Which operators carry a lower bound: one C=N bond and one lone pair of the molecule C=NC=CO with its C1–N–C3 angle at 180°

The molecule C₃H₅NO (SMILES C=NC=CO, with its heavy atoms numbered from the left), with its C1–N–C3 angle set to 180°. It lies in the xy plane. Bond lengths in Å: C1–N 1.26. We keep 6 electrons in 5 localized RHF/6-31G orbitals, and freeze the other 32. Filled in the mean field: 1 = σ(C1–N), 2 = p(N), 3 = πz(C1–N). Empty: 4 = πz*(C1–N), 5 = σ*(C1–N).

Let a_p and b_p remove an up and a down electron from orbital p, and E_pq = a_p†a_q + b_p†b_q. Then H = Σ h_pq E_pq + ½ Σ (pq|rs) (E_pq E_rs − δ_qr E_ps) is defined by these rounded integrals, with h_pq = h_qp and (pq|rs) = (qp|rs) = (rs|pq). Any others are set to zero. That can drop small repulsion integrals. With that and the rounding, this H is only a model of the active space. Energies are in millihartree.
h11 = −4013, h22 = −3086, h33 = −2891, h44 = −2596, h55 = −2494, h12 = 22, h15 = 360, h25 = −5, h34 = 394
(11|11) = 807, (11|22) = 583, (11|33) = 553, (11|44) = 552, (11|55) = 729, (22|22) = 640, (22|33) = 469, (22|44) = 478, (22|55) = 539, (33|33) = 485, (33|44) = 493, (33|55) = 533, (44|44) = 525, (44|55) = 557, (55|55) = 719
(12|12) = 68, (13|13) = 70, (14|14) = 31, (15|15) = 159, (23|23) = 19, (24|24) = 16, (25|25) = 30, (34|34) = 151, (35|35) = 30, (45|45) = 45
(11|12) = 2, (11|15) = −71, (11|34) = −58, (22|12) = −7, (22|15) = −130, (22|25) = 2, (22|34) = −136, (33|15) = −33, (33|34) = −39, (44|15) = −31, (44|34) = −31, (55|15) = −35, (55|34) = −22
(12|25) = −36, (13|14) = −17, (13|24) = 2, (13|35) = −2, (13|45) = 51, (14|35) = 28, (14|45) = −10, (15|25) = 2, (15|34) = 119, (23|24) = −16

E₀ is the lowest energy of this finite-basis H for 6 electrons with total spin 0. ⟨H⟩ is linear in the moments γ_pq = ⟨E_pq⟩ and Γ(pq|rs) = ⟨E_pq E_rs⟩ − δ_qr γ_ps, the spin-free one- and two-electron reduced density matrices (RDMs). As H is real, we can take the state to be real, with γ_pq = γ_qp and Γ(pq|rs) = Γ(rs|pq) = Γ(qp|sr). Minimizing ⟨H⟩ over all values of the moments that meet a chosen set of necessary conditions is a semidefinite program, and gives a lower bound (the variational 2-RDM method, or bootstrap).

Our operators are the excitations E_pq, the triplet excitations M_pq = √6 b_p†a_q, the singlet pairs S_pq = b_q a_p + b_p a_q, the triplet pairs T_pq = √6 a_q a_p, the hole pairs S† and T†, and c_p = √2 a_p and c†. The square roots only clear fractions. Averaging a state over all directions of its spin leaves γ and Γ unchanged, so we always do so, for trial states too. Then γ and Γ determine the averages of our operators' products. Normal ordering gives
⟨E_pq†E_rs⟩ = δ_pr γ_qs + Γ(qp|rs)
⟨M_pq†M_rs⟩ = 3δ_pr γ_qs − Γ(qp|rs) − 2Γ(qs|rp)
⟨S_pq†S_rs⟩ = Γ(pr|qs) + Γ(ps|qr)
⟨T_pq†T_rs⟩ = Γ(pr|qs) − Γ(ps|qr)
For holes, add 2δ_pq w_rs + 2δ_rs w_pq − δ_ps w_rq − δ_rq w_ps to each Γ(pq|rs), where w = δ − γ.

The N-representability conditions that we impose are:
- Sum rules, two for the number of electrons and one for the total spin: R = Σ γ_pp − 6, R_pq = Σ_r Γ(pq|rr) − 5γ_pq and V_pq = Σ_r Γ(pr|rq) + γ_pq are zero.
- Box bounds: 0 ≤ γ_pp ≤ 2, 0 ≤ Γ(pp|qq) ≤ 4, and any other γ is within ±1 and Γ within ±2.
- ⟨A†A⟩ ≥ 0 for each single operator A above.
- The square O†O has ⟨O†O⟩ ≥ 0 for every real combination O of the operators in a chosen basis, so that their moment matrix ⟨A†B⟩ is positive semidefinite. It has a block for each type of operator, and the constant 1 counts as type E. Complete blocks give the P (S, T), Q (S†, T†) and G (E, M) conditions.

This H is small enough to diagonalize, so we do that first. To make a trial state, we take the main kets of the exact lowest state, and optimize and round their amplitudes. This trial state, which we don't normalize, gives an upper bound. In its kets, pq creates the singlet pair a_p†b_q† + a_q†b_p†, and pp creates a_p†b_p†.
ψ = 200|11 22 33⟩ − 35|11 22 44⟩ − 10|22 33 55⟩ − 6|15 22 34⟩ + 5|13 22 45⟩ − 3|11 22 55⟩ − 3|11 33 55⟩ − 3|22 33 44⟩ + 3|22 44 55⟩
Its energy is U ≈ −11996.616, and its correlation energy, counted from its first ket, is 55. The orbitals hold 1.99, 2.00, 1.93, 0.07 and 0.01 electrons. By the gap we mean U minus the lower bound, and by a gain or loss a rise or fall of the lower bound. We also use E₀ to judge our progress and decide when to stop.

We start with all 111 operators in the basis. The bound is then −11998.317, and the gap is 1.701. Adding the T1 and T2 conditions as well, ⟨O†O + OO†⟩ ≥ 0 for every cubic O, would leave 0.370. The question is which of our operators the bound needs, if we let the gap grow to a limit of about 11. Choices are made before rounding, and ties or very near ties are broken arbitrarily. Gains, losses and computed bounds follow from the rounded gaps, so a very small gain or loss shows as zero. Moments, matrix entries, weights and other diagnostics are each rounded from unrounded values, so they can disagree in the last digits, or show as zero when small. Numbers are computed in floating point unless they are called proved. Proved bounds are rounded outwards, and the windows between them come from the printed numbers, as do percentages. By the minimizer we mean the optimal moments, taken near their analytic centre if they aren't unique.

Leaving aside the smallest blocks:
block | operators | gap without it | gap with no other block
E | 26 | 89.0 | 40.0
M | 25 | 3.65 | 124.7
S | 15 | 2.871 | 1815
S† | 15 | 4.63 | 1529
T | 10 | 1.701 | 4580
T† | 10 | 2.485 | 4531

The dual solution is a certificate: it writes ⟨H⟩ as the bound plus nonnegative terms, such as weighted squares. A term's slack is its value in ψ, so the slacks add up to the gap and show where the bound, or ψ, falls short. In a tight certificate, an operator's square can therefore have a large weight only if the operator nearly annihilates ψ. A certificate's split into squares isn't unique, so squares that we quote in different places can come from different splits.

These are some of the certificate's main squares:
weight | operator | slack
638 | E15 + 0.24 E34 + 0.12 E43 + 0.07 E51 + … | 0.24
192 | E34 + 0.24 E55 + 0.18 E43 − 0.43 + … | 0.38
183 | E45 + 0.48 E31 − 0.23 E13 − 0.14 E54 + … | 0.16
80 | S55 + 0.3 S44 + 0.06 S33 + 0.06 S11 + … | 0.06
77 | M15 − 0.96 M55 − 0.95 M11 − 0.87 M33 + … | 0.04
58 | S11† + 0.47 S33† − 0.1 S34† + 0.09 S44† + … | 0.02
To see why E15 and E43 go together, note that E15|15 22 34⟩ = 2 E43|11 22 33⟩ and E15|13 22 45⟩ = −E43|11 22 33⟩. In ψ, |15 22 34⟩, |13 22 45⟩ and |11 22 33⟩ have amplitudes −6, 5 and 200, so they cancel in E15 + 0.085 E43. Its square averages to 0.0049 in ψ, against 0.019 for E15 alone.
Note that E34|11 22 44⟩ = E43|11 22 33⟩. These kets have amplitudes −35 and 200 in ψ, so they cancel in E34 + 0.17 E43. Its square averages to 0.014 in ψ, against 0.073 for E34 alone.
Since E45 takes an electron from the nearly empty σ*(C1–N), it nearly annihilates ψ, and its square averages to only 0.018 there.

Losses from leaving out sum rules instead: the R_pp → 0.000; the other R_pq → 0.000; the spin rules → 0.586; all but R → 0.741.

We first remove the whole of blocks T, c and c†, which leaves a gap of 1.701. We then try removing each operator in turn, and drop E22, E24, E42, M12, M13, M14, M21, M22, M23, M24, M31, M32, M35, M41, M42, M45, M53, M54, S12, S13, S14, S15, S23, S24, S25, S34, S35, S45, S24†, S25†, S35†, T12†, T13†, T14†, T23†, T24†, T25†, T35† and T45†, which add little. That leaves a gap of 1.753. From here we remove one operator at a time. Removing an operator is like adding an infinite ε to its diagonal entry in the moment matrix. As ε grows, the bound falls at the rate Z, the operator's diagonal entry in the certificate's Gram matrix. But Z shrinks as other operators take over, at first over the range r = −Z/(dZ/dε). So Zr is a rough guide to the loss. It is usually too low, and far too low if the others can't take over fully. One extra solve gives Z and r for every operator, from the interior-point solver's Hessian on the central path at a barrier weight of gap/200. The first time, we try every removal by solving again. After that we try the four with the least Zr, five at random, and those that lost least when last tried. We take the one that loses least, and the tables show it with a random sample of the others that we tried.

Next we remove these, with the gap after each: M52 → 1.765; E23 → 1.780; M25 → 1.796; E41 → 1.812.

With 48 operators left, the gap is 1.812. We try 9 removals, and show 7.
operator | Z | r | Zr | loss
E53 | 0.026 | 1.9 | 0.049 | 0.078
E54 | 20 | 0.021 | 0.42 | 0.741
M55 | 38 | 0.0036 | 0.14 | 0.152
S12† | 36 | 0.00076 | 0.027 | 8.02
S15† | 2.8 | 0.014 | 0.039 | 0.045
S22† | 85 | 0.012 | 1.0 | 95.6
S34† | 2.6 | 0.016 | 0.042 | 72.2
We remove S15†, which puts a singlet pair into σ(C1–N) and σ*(C1–N). That makes the constant matter more: its loss rises from 1.29 to 2.60.
The new minimizer has Γ(23|23) = 0.008 (0.000 in ψ; coefficient 19 in ⟨H⟩, counting every term with this moment) and Γ(12|52) = 0.0017 (0.0000 in ψ; coefficient −72 in ⟨H⟩). For A = S22†, B = S15†, C = S33† and D = S55†,
⟨A†A⟩ = 4 − 4γ22 + 2Γ(22|22) = 0.00348
⟨A†B⟩ = 2Γ(12|52) = 0.0035, ⟨B†B⟩ = 2 − γ11 − γ55 + Γ(11|55) + Γ(15|51) = 0.0115
⟨A†C⟩ = 2Γ(23|23) = 0.0159, ⟨B†C⟩ = 2Γ(13|53) = 0.001, ⟨C†C⟩ = 4 − 4γ33 + 2Γ(33|33) = 0.130
⟨A†D⟩ = 2Γ(25|25) = −0.082, ⟨B†D⟩ = −2γ15 + 2Γ(15|55) = −0.008, ⟨C†D⟩ = 2Γ(35|35) = −0.04, ⟨D†D⟩ = 4 − 4γ55 + 2Γ(55|55) = 3.95
So O = A − 0.3B − 0.1C + 0.02D has ⟨O†O⟩ = −0.00085, against 0.0027 in ψ.

With 47 operators left, the gap is 1.857. We try 13 removals, and show 8.
operator | Z | r | Zr | loss
E12 | 15 | 0.028 | 0.42 | 12.75
E32 | 0.38 | 0.13 | 0.049 | 7.97
E52 | 0.088 | 1.4 | 0.12 | 0.202
E53 | 0.028 | 1.9 | 0.053 | 0.082
S12† | 34 | 0.00078 | 0.027 | 8.01
S23† | 7.9 | 0.0022 | 0.017 | 7.99
S45† | 0.27 | 0.75 | 0.20 | 0.380
T34† | 65 | 0.017 | 1.1 | 1.43
We remove E53, which moves an electron from πz(C1–N) to σ*(C1–N).
The new minimizer has Γ(14|41) = −0.0706 (−0.0674 in ψ; coefficient 31 in ⟨H⟩) and Γ(35|53) = −0.0149 (−0.0139 in ψ; coefficient 30 in ⟨H⟩). For A = E35, B = E14 and C = E53,
⟨A†A⟩ = γ55 + Γ(35|53) = 0.0007
⟨A†B⟩ = Γ(14|53) = −0.00095, ⟨B†B⟩ = γ44 + Γ(14|41) = 0.0014
⟨A†C⟩ = Γ(35|35) = −0.036, ⟨B†C⟩ = Γ(14|35) = −0.010, ⟨C†C⟩ = γ33 + Γ(35|53) = 1.91
So O = A + 0.6B + 0.02C has ⟨O†O⟩ = −0.00085, against 0.00073 in ψ.

With 46 operators left, the gap is 1.939. We try 12 removals, and show 5.
operator | Z | r | Zr | loss
M11 | 32 | 0.0041 | 0.13 | 0.181
M55 | 35 | 0.0048 | 0.17 | 0.200
S12† | 35 | 0.00077 | 0.027 | 8.00
S34† | 2.4 | 0.020 | 0.048 | 72.2
S55† | 0.39 | 2.0 | 0.78 | 1.53
We remove M11, which flips the spin in σ(C1–N). That makes the constant matter more: its loss rises from 2.77 to 66.5.
The new minimizer has Γ(13|35) = −0.006 (0.000 in ψ; coefficient −4 in ⟨H⟩). For A = M33, B = M11, C = M15 and D = M51,
⟨A†A⟩ = 3γ33 − 3Γ(33|33) = 0.01807
⟨A†B⟩ = −Γ(11|33) − 2Γ(13|31) = −0.01983, ⟨B†B⟩ = 3γ11 − 3Γ(11|11) = 0.02223
⟨A†C⟩ = −2Γ(13|35) − Γ(15|33) = 0.00358, ⟨B†C⟩ = 3γ15 − 3Γ(11|15) = −0.00124, ⟨C†C⟩ = 3γ55 − 2Γ(11|55) − Γ(15|51) = 0.0264
⟨A†D⟩ = −2Γ(13|35) − Γ(15|33) = 0.004, ⟨B†D⟩ = −3Γ(11|15) = −0.014, ⟨C†D⟩ = −3Γ(15|15) = 0.324, ⟨D†D⟩ = 3γ11 − 2Γ(11|55) − Γ(15|51) = 5.93
So O = A + 0.9B − 0.3C + 0.02D has ⟨O†O⟩ = −0.00058, against 0.019 in ψ.

With 45 operators left, the gap is 2.120. We try 12 removals, and show 7.
operator | Z | r | Zr | loss
E25 | 164 | 0.011 | 1.8 | 20.04
E35 | 170 | 0.013 | 2.2 | 10.86
E52 | 0.11 | 1.5 | 0.17 | 0.269
M55 | 3.9 | 0.0089 | 0.035 | 0.029
S12† | 36 | 0.00088 | 0.032 | 8.01
S23† | 11 | 0.0019 | 0.021 | 8.00
T15† | 141 | 0.017 | 2.4 | 1.84
We remove M55, which flips the spin in σ*(C1–N).
The new minimizer has Γ(44|44) = 0.067 (0.060 in ψ) and Γ(44|55) = 0.016 (0.010 in ψ). For A = M44, B = M55 and C = M33,
⟨A†A⟩ = 3γ44 − 3Γ(44|44) = 0.0167
⟨A†B⟩ = −Γ(44|55) − 2Γ(45|54) = −0.0216, ⟨B†B⟩ = 3γ55 − 3Γ(55|55) = 0.0232
⟨A†C⟩ = −Γ(33|44) − 2Γ(34|43) = −0.007, ⟨B†C⟩ = −Γ(33|55) − 2Γ(35|53) = 0.014, ⟨C†C⟩ = 3γ33 − 3Γ(33|33) = 0.014
So O = A + B − 0.4C has ⟨O†O⟩ = −0.0067, against 0.033 in ψ.

Next we remove these, with the gap after each: M44 → 2.186; M33 → 2.194.

With 42 operators left, the gap is 2.194. We try 12 removals, and show 7.
operator | Z | r | Zr | loss
E31 | 50 | 0.044 | 2.2 | 2.78
E32 | 0.43 | 0.13 | 0.056 | 7.98
E34 | 220 | 0.38 | 84 | 167.6
E52 | 0.12 | 1.6 | 0.19 | 0.309
S22 | 0.10 | 2.8 | 0.28 | 0.409
S12† | 30 | 0.0011 | 0.033 | 8.01
S23† | 11 | 0.0019 | 0.021 | 8.00
We remove E52, which moves an electron from p(N) to σ*(C1–N). That makes S55† matter more: its loss rises from 1.38 to 2.19.
The new minimizer has Γ(25|25) = −0.069 (−0.03 in ψ; coefficient 30 in ⟨H⟩), Γ(12|52) = 0.0032 (0.0000 in ψ; coefficient −72 in ⟨H⟩), γ22 = 1.997, γ55 = 0.0161, Γ(12|21) = −1.983, Γ(12|25) = 0.00 and Γ(25|52) = −0.0150. For O = E25 − 0.2 E12 + 0.03 E52,
⟨O†O⟩ = [γ55 + Γ(25|52)] + 0.04[γ22 + Γ(12|21)] + 0.0009[γ22 + Γ(25|52)] − 0.4Γ(12|52) + 0.06Γ(25|25) − 0.012Γ(12|25) = 0.00110 + 0.00056 + 0.00178 − 0.00128 − 0.00414 + 0.00000 = −0.00198, against 0.0011 in ψ.

With 41 operators left, the gap is 2.503. We try 14 removals, and show 8.
operator | Z | r | Zr | loss
E13 | 53 | 0.0053 | 0.28 | 8.61
E21 | 45 | 0.0030 | 0.14 | 0.84
S11 | 0.30 | 2.0 | 0.60 | 1.06
S22 | 0.17 | 3.3 | 0.56 | 0.86
S13† | 45 | 0.013 | 0.59 | 0.59
S14† | 9.2 | 0.0048 | 0.044 | 8.05
S45† | 0.42 | 0.75 | 0.32 | 0.58
T34† | 58 | 0.023 | 1.3 | 1.99
We remove S45†, which puts a singlet pair into πz*(C1–N) and σ*(C1–N).
The new minimizer has Γ(11|33) = 3.828 (3.844 in ψ) and Γ(14|35) = −0.04 (0.01 in ψ; coefficient 56 in ⟨H⟩). For A = S13† and B = S45†,
⟨A†A⟩ = 2 − γ11 − γ33 + Γ(11|33) + Γ(13|31) = 0.001
⟨A†B⟩ = Γ(14|35) + Γ(15|34) = −0.21, ⟨B†B⟩ = 2 − γ44 − γ55 + Γ(44|55) + Γ(45|54) = 1.92
So O = A + 0.1B has ⟨O†O⟩ = −0.022, against 0.0009 in ψ.

Next we remove S13†, which leaves a gap of 3.09.

With 39 operators left, the gap is 3.09. We try 12 removals, and show 8.
operator | Z | r | Zr | loss
E21 | 40 | 0.0037 | 0.15 | 1.40
E32 | 0.59 | 0.12 | 0.071 | 7.95
E45 | 178 | 0.030 | 5.3 | 106.3
E54 | 25 | 0.028 | 0.70 | 1.12
S22 | 0.20 | 3.3 | 0.66 | 0.91
S12† | 23 | 0.0028 | 0.064 | 8.00
S14† | 1.4 | 0.019 | 0.027 | 7.99
S23† | 11 | 0.0037 | 0.041 | 7.99
We remove S22, which takes a singlet pair from p(N). That makes S55† matter more: its loss rises from 1.99 to 59.1.
The new minimizer has Γ(25|25) = −0.128 (−0.03 in ψ; coefficient 30 in ⟨H⟩), Γ(11|11) = 1.98, Γ(12|12) = 0.01, Γ(15|15) = −0.100, Γ(22|22) = 1.99 and Γ(55|55) = 0.0087. For O = S55 + 0.06 S22 + 0.05 S11,
⟨O†O⟩ = 2Γ(55|55) + 0.0072Γ(22|22) + 0.005Γ(11|11) + 0.24Γ(25|25) + 0.2Γ(15|15) + 0.012Γ(12|12) = 0.0174 + 0.0143 + 0.0099 − 0.0307 − 0.0200 + 0.0001 = −0.0090, against 0.0094 in ψ.

With 38 operators left, the gap is 4.00. We try 12 removals, and show 6.
operator | Z | r | Zr | loss
E35 | 182 | 0.023 | 4.2 | 75.3
M15 | 88 | 0.062 | 5.5 | 15.86
S11 | 0.25 | 2.0 | 0.50 | 0.96
S14† | 2.3 | 0.014 | 0.032 | 7.99
S23† | 9.2 | 0.0052 | 0.048 | 7.99
S34† | 4.6 | 0.011 | 0.051 | 72.3
We remove S11, which takes a singlet pair from σ(C1–N).
The new minimizer has Γ(35|35) = −0.074 (−0.03 in ψ; coefficient 30 in ⟨H⟩), Γ(45|45) = 0.0013 (0.006 in ψ; coefficient 45 in ⟨H⟩), Γ(14|14) = −0.078 (−0.03 in ψ; coefficient 31 in ⟨H⟩), Γ(11|11) = 1.98, Γ(13|13) = 0.01, Γ(15|15) = −0.109, Γ(33|33) = 1.93, Γ(34|34) = −0.311, Γ(44|44) = 0.075 and Γ(55|55) = 0.0075. For O = S55 + 0.5 S44 + 0.1 S11 + 0.1 S33,
⟨O†O⟩ = 2Γ(55|55) + 0.5Γ(44|44) + 0.02Γ(11|11) + 0.02Γ(33|33) + 2Γ(45|45) + 0.4Γ(15|15) + 0.4Γ(35|35) + 0.2Γ(14|14) + 0.2Γ(34|34) + 0.04Γ(13|13) = 0.1307 (diagonal) − 0.1480 (cross terms) = −0.0173, against 0.0079 in ψ.

With 37 operators left, the gap is 4.96. We try 13 removals, and show 9.
operator | Z | r | Zr | loss
1 | 653 | 0.0034 | 2.2 | 247.9
E11 | 70 | 0.013 | 0.91 | 330
E54 | 22 | 0.033 | 0.73 | 1.25
M15 | 96 | 0.071 | 6.8 | 16.63
S44 | 6.9 | 0.082 | 0.57 | 1.44
S14† | 3.1 | 0.011 | 0.034 | 8.00
S23† | 12 | 0.0041 | 0.049 | 8.00
S34† | 4.9 | 0.011 | 0.054 | 72.2
S55† | 1.1 | 5.4 | 5.9 | 59.7
We remove E54, which moves an electron from πz*(C1–N) to σ*(C1–N). That makes E31 matter more: its loss rises from 3.01 to 43.9.
The new minimizer has Γ(35|45) = −0.12 (0.00 in ψ; coefficient 0 in ⟨H⟩), γ44 = 0.08, γ55 = 0.02, Γ(35|53) = −0.02 and Γ(45|54) = 0.01. For O = E35 + 0.7 E54,
⟨O†O⟩ = [γ55 + Γ(35|53)] + 0.49[γ44 + Γ(45|54)] + 1.4Γ(35|45) = 0.000 + 0.044 − 0.168 = −0.124, against 0.036 in ψ.

With 36 operators left, the gap is 6.21. We try 16 removals, and show 6.
operator | Z | r | Zr | loss
E15 | 616 | 0.28 | 172 | 208.8
E31 | 86 | 0.20 | 17 | 43.9
E35 | 158 | 0.025 | 4.0 | 107.8
S33 | 0.51 | 1.5 | 0.77 | 2.68
S14† | 3.1 | 0.013 | 0.040 | 7.99
T15† | 165 | 0.025 | 4.1 | 2.53
We remove T15†, which puts a triplet pair into σ(C1–N) and σ*(C1–N).
The new minimizer has Γ(13|54) = −0.019 (−0.005 in ψ; coefficient 102 in ⟨H⟩) and γ44 = 0.077 (0.068 in ψ). For A = T15† and B = T34†,
⟨A†A⟩ = 6 − 3γ11 − 3γ55 + Γ(11|55) − Γ(15|51) = 0
⟨A†B⟩ = Γ(13|54) − Γ(14|53) = −0.019, ⟨B†B⟩ = 6 − 3γ33 − 3γ44 + Γ(33|44) − Γ(34|43) = 0.003
So O = A + 0.9B has ⟨O†O⟩ = −0.032, against 0.0011 in ψ.

Next we remove T34†, which leaves a gap of 8.74.

Every removal that we try now would take the gap past our limit, so we stop. A check of all the removals shows that the cheapest, of S33, would raise it to 12.10. We end with these 34 operators, for which the bound is −12005.36 and the gap is 8.74:
Block E: all but E22, E23, E24, E41, E42, E52, E53 and E54
Block M: M15, M34, M43, M51
Block S: S33, S44, S55
Block S†: all but S13†, S15†, S24†, S25†, S35† and S45†

Losses don't add. Two operators that can stand in for each other lose more together than the sum, and two that need each other lose less. We try a random 40 of the 363 pairs that share an orbital or a block. These are the three that lose most relative to the sum, the two that lose least, and three more at random:
A | B | without A | without B | without both
1 | E44 | 300 | 557 | 566
E25 | E35 | 264.7 | 216.1 | 481
E31 | S33† | 41.5 | 39.0 | 223.4
E51 | M51 | 17.49 | 4.72 | 32.9
M34 | S44 | 4.42 | 67.3 | 72.5
S44 | S55 | 67.3 | 69.0 | 69.0
S55 | S55† | 69.0 | 60.0 | 207.3
S44† | S55† | 91.1 | 60.0 | 149.7

For a proof in whole numbers, we take the conditions that we chose, and leave out operators or split blocks wherever that loses little. We then search for whole numbers near their sum-of-squares certificate for 20⟨H⟩, by lattice reduction and simulated annealing, having found nothing good enough for 2⟨H⟩, 4⟨H⟩ or 10⟨H⟩. Each Gram matrix Z below is given by its lower triangle. It is positive semidefinite, since in Gaussian elimination every pivot is positive, and so Σ Z_AB ⟨A†B⟩ ≥ 0.

E15: 12179
1: −5851 9482
E34: 3036 −5854 4209
E25: 40 111 0 3089
E55: 1834 −3539 1818 −40 2000
E44: 1710 −2496 1916 −40 409 1089
E11: 1202 −2523 1248 −40 1443 264 1057
E33: 1692 −2196 1673 −40 312 984 194 904
E21: 18 384 12 −520 −393 153 −325 146 872
E12: −11 −301 −45 −720 385 −161 303 −154 −332 480
E43: 1553 −1505 985 0 462 480 312 437 5 −12 302
E51: 987 −857 547 28 266 270 178 248 11 −18 178 107
Pivots: 12179, 6671, 556, 3076, 390, 7.0, 6.0, 0.12, 280, 0.16, 0.03, 0.08

E45: 4777
E35: 320 4528
E14: −200 560 2694
E31: 2688 160 −340 1746
E13: 1020 −40 −20 92 1333
E32: 0 0 −40 0 0 5
Pivots: 4777, 4507, 2613, 214, 39, 3.0

M15: 1397
M34: 816 523
M43: −209 −131 33
M51: −117 −71 18 10
Pivots: 1397, 46, 0.02, 0.03

S55: 1344
S44: 208 51
S33: 117 22 11
Pivots: 1344, 19, 0.009

S22†: 1861
S11†: 506 1315
S12†: −74 27 712
S34†: −160 0 40 184
S33†: 95 304 0 75 121
S44†: 80 155 0 12 44 20
S55†: 150 126 6 0 33 17 19
Pivots: 1861, 1177, 707, 167, 18, 0.01, 0.04

S23†: 106
S14†: 40 18
Pivots: 106, 2.9

Single squares, with |O|² = O†O: 1061|M22|² + 464|S13†|² + 2798|T15†|²
Sum rules: −32908 R + 5941 R11 + 16 R12 − 5200 R15 + 5007 R22 + 80 R25 + 4267 R33 − 5440 R34 + 4553 R44 + 5769 R55 − 1558 V11 − 400 V15 + 854 V22 − 585 V33 − 640 V34 − 534 V44 − 3343 V55
Subtract the averages of all these from 20⟨H⟩. For example, these coefficients of 20⟨H⟩ split as follows:
Γ(12|21): 1360 = 1352 (E) + 712 (S†) − 704 (sum rules)
Γ(13|31): 1400 = 3079 (E) + 464 (single squares) − 2143 (sum rules)
Γ(13|45): 2040 = 5376 (E) − 3336 (M)
Γ(15|15): 3180 = 1974 (E) + 702 (M) + 504 (S†)
Γ(15|34): 4760 = 4200 (E) + 560 (M)
Γ(15|43): 4760 = 6428 (E) − 1668 (M)
Γ(23|32): 380 = 5 (E) + 106 (S†) + 269 (sum rules)
Γ(34|34): 3020 = 1970 (E) + 786 (M) + 88 (S) + 176 (S†)
The remainder is −240030 − 7γ11 − 37γ22 + 4Γ(22|55) + 38Γ(55|55), which by the box bounds is at least −240118.
So E₀ ≥ −240118/20. The computed bound was −12005.36, so this shorter proof gives up 0.54.

With the trial state, we have proved −12005.90 ≤ E₀ ≤ −11996.61, a window of 9.29, or 17% of ψ's correlation energy. Our earlier diagonalization gave E₀ ≈ −11996.98, so the lower bound is off by 8.92 and the upper by 0.37.